Band bottom of a rectangular array of antidots with plane group p2mm

A particle in the infinite continuum has H = −∇²/(4π²) + V. The cell is spanned by perpendicular vectors of lengths 1 and 1.5. With centres in fractional coordinates, V = 6 in a disc of radius 0.21 centred at (1/2, 1/2); V = 12 in discs of radius 0.16 centred at (1/4, 1/4), (1/4, 3/4), (3/4, 1/4) and (3/4, 3/4); and V = 0 elsewhere. Bound its least energy E₀.

Bounds are rounded outwards (lower ones down, upper ones up), and each term in a sum's upper bound is rounded up. Percentage widths come from the printed numbers.

The discs fill f = π×0.21²/1.5 ≈ 0.09236 and 4×π×0.16²/1.5 ≈ 0.214466 of the cell. So ⟨V⟩ ≈ 3.1278, its variance is σ² ≈ 24.425, and 0 ≤ E₀ ≤ 3.13. Wave vectors are listed in the reciprocal basis, so exp(2πi G·r) is periodic for integers G = (h, j), and |G|² = h² + (4/9)j². The ground state is periodic, and every wave but the constant has kinetic energy t = |G|² ≥ 4/9. Temple's bound fails, since 4/9 doesn't exceed ⟨V⟩. Capping all those t at 4/9 lowers H to 4/9 + V minus 4/9 times the projector on the constant. So E is a lower bound if 4/9 + V − E is positive, with harmonic mean at least 4/9. At E = 0.13 that mean is 1/(0.09236/(4/9 + 5.87) + 0.214466/(4/9 + 11.87) + 0.693174/(4/9 − 0.13)) ≈ 0.447.

The Fourier coefficients are V(G) = Σ V f F S, where F = 2J₁(x)/x at x = 2π|G| × radius, and S is the mean of exp(−2πi G·r) over the centres. Let w sum |V(G)|² over a set of equivalent G, so that by Parseval the w total σ². Off the constant, H ≥ t, so by the Schur complement any E below 4/9 with Σ w/(t − E) ≤ ⟨V⟩ − E is a lower bound. Try E = −1.73, with F and w calculated from unrounded values:

G | count | t | x | F | S | w | w/(t + 1.73) ≤
(0, 1) | 2 | 4/9 | 0.88, 0.67 | 0.906, 0.945 | −1, 0 | 0.5046 | 0.233
(1, 0) | 2 | 1 | 1.32, 1.01 | 0.798, 0.879 | −1, 0 | 0.3908 | 0.144
(1, 1) | 4 | 13/9 | 1.59, 1.21 | 0.717, 0.828 | 1, 0 | 0.6314 | 0.199
(0, 2) | 2 | 16/9 | 1.76, 1.34 | 0.660, 0.792 | 1, −1 | 5.5883 | 1.594
(1, 2) | 4 | 25/9 | 2.20, 1.68 | 0.506, 0.688 | −1, 0 | 0.3142 | 0.070
(2, 0) | 2 | 4 | 2.64, 2.01 | 0.348, 0.573 | 1, −1 | 3.2845 | 0.574
(0, 3) | 2 | 4 | 2.64, 2.01 | 0.348, 0.573 | −1, 0 | 0.07458 | 0.014
(2, 1) | 4 | 40/9 | 2.78, 2.12 | 0.299, 0.534 | −1, 0 | 0.1098 | 0.018

The remaining 13.527, or 55% of σ², has t ≥ 5 and adds at most 2.010. The total, 4.856, is under ⟨V⟩ − E ≥ 4.857, so E₀ ≥ −1.73, which is worse than 0.13, and even than min V.

Now keep all waves below t = Λ, and write [g] for a function's matrix in them. Schur's bound subtracts ([V²] − [V]²)/(Λ − E) from [V]. Capping the kinetic energy at Λ replaces [V] by [1/(Λ + V − E)]⁻¹ − Λ + E, since a positive g is at least [1/g]⁻¹. Either way, E is a lower bound if t plus that matrix has no eigenvalue below E.

waves | Λ | Ritz (upper) | Schur | capped | width/(⟨V⟩ − E₀) | time
1 | 4/9 | 3.13 | −3.34 | 0.13 | 120% | 4 ms
9 | 16/9 | 1.20 | −2.58 | 0.39 | 32% | 6 ms
27 | 52/9 | 0.69 | 0.01 | 0.56 | 5.2% | 8 ms
65 | 136/9 | 0.652 | 0.572 | 0.606 | 1.8% | 13 ms
199 | 388/9 | 0.6351 | 0.6235 | 0.6253 | 0.39% | 59 ms
599 | 128 | 0.6327 | 0.6303 | 0.6304 | 0.092% | 0.6 s

So 0.6304 ≤ E₀ ≤ 0.6327. From 65 waves on, the width falls about as Λ^−1.4. The Ritz state has kinetic energy 0.51, and 0.010% and 1.0% of its weight in the two sets of discs, which fill 9.2% and 21%.

Second-order perturbation theory has Σw/t ≈ 1.1354 + 0.3908 + 0.4371 + 3.1434 + 0.1131 + 0.8211 + 0.0186 + 0.0247, plus at most 2.706. Its energy, in [−5.67, −2.95], is provably too low.

At other strengths:

V scaled by | ⟨V⟩ | capped, one wave | E₀ from 199 waves
−1 | −3.13 | −11.66 | [−8.703, −8.642]
0.25 | 0.78 | 0.11 | [0.419, 0.422]
1 | 3.13 | 0.13 | [0.6253, 0.6351]
4 | 12.51 | 0.13 | [0.743, 0.782]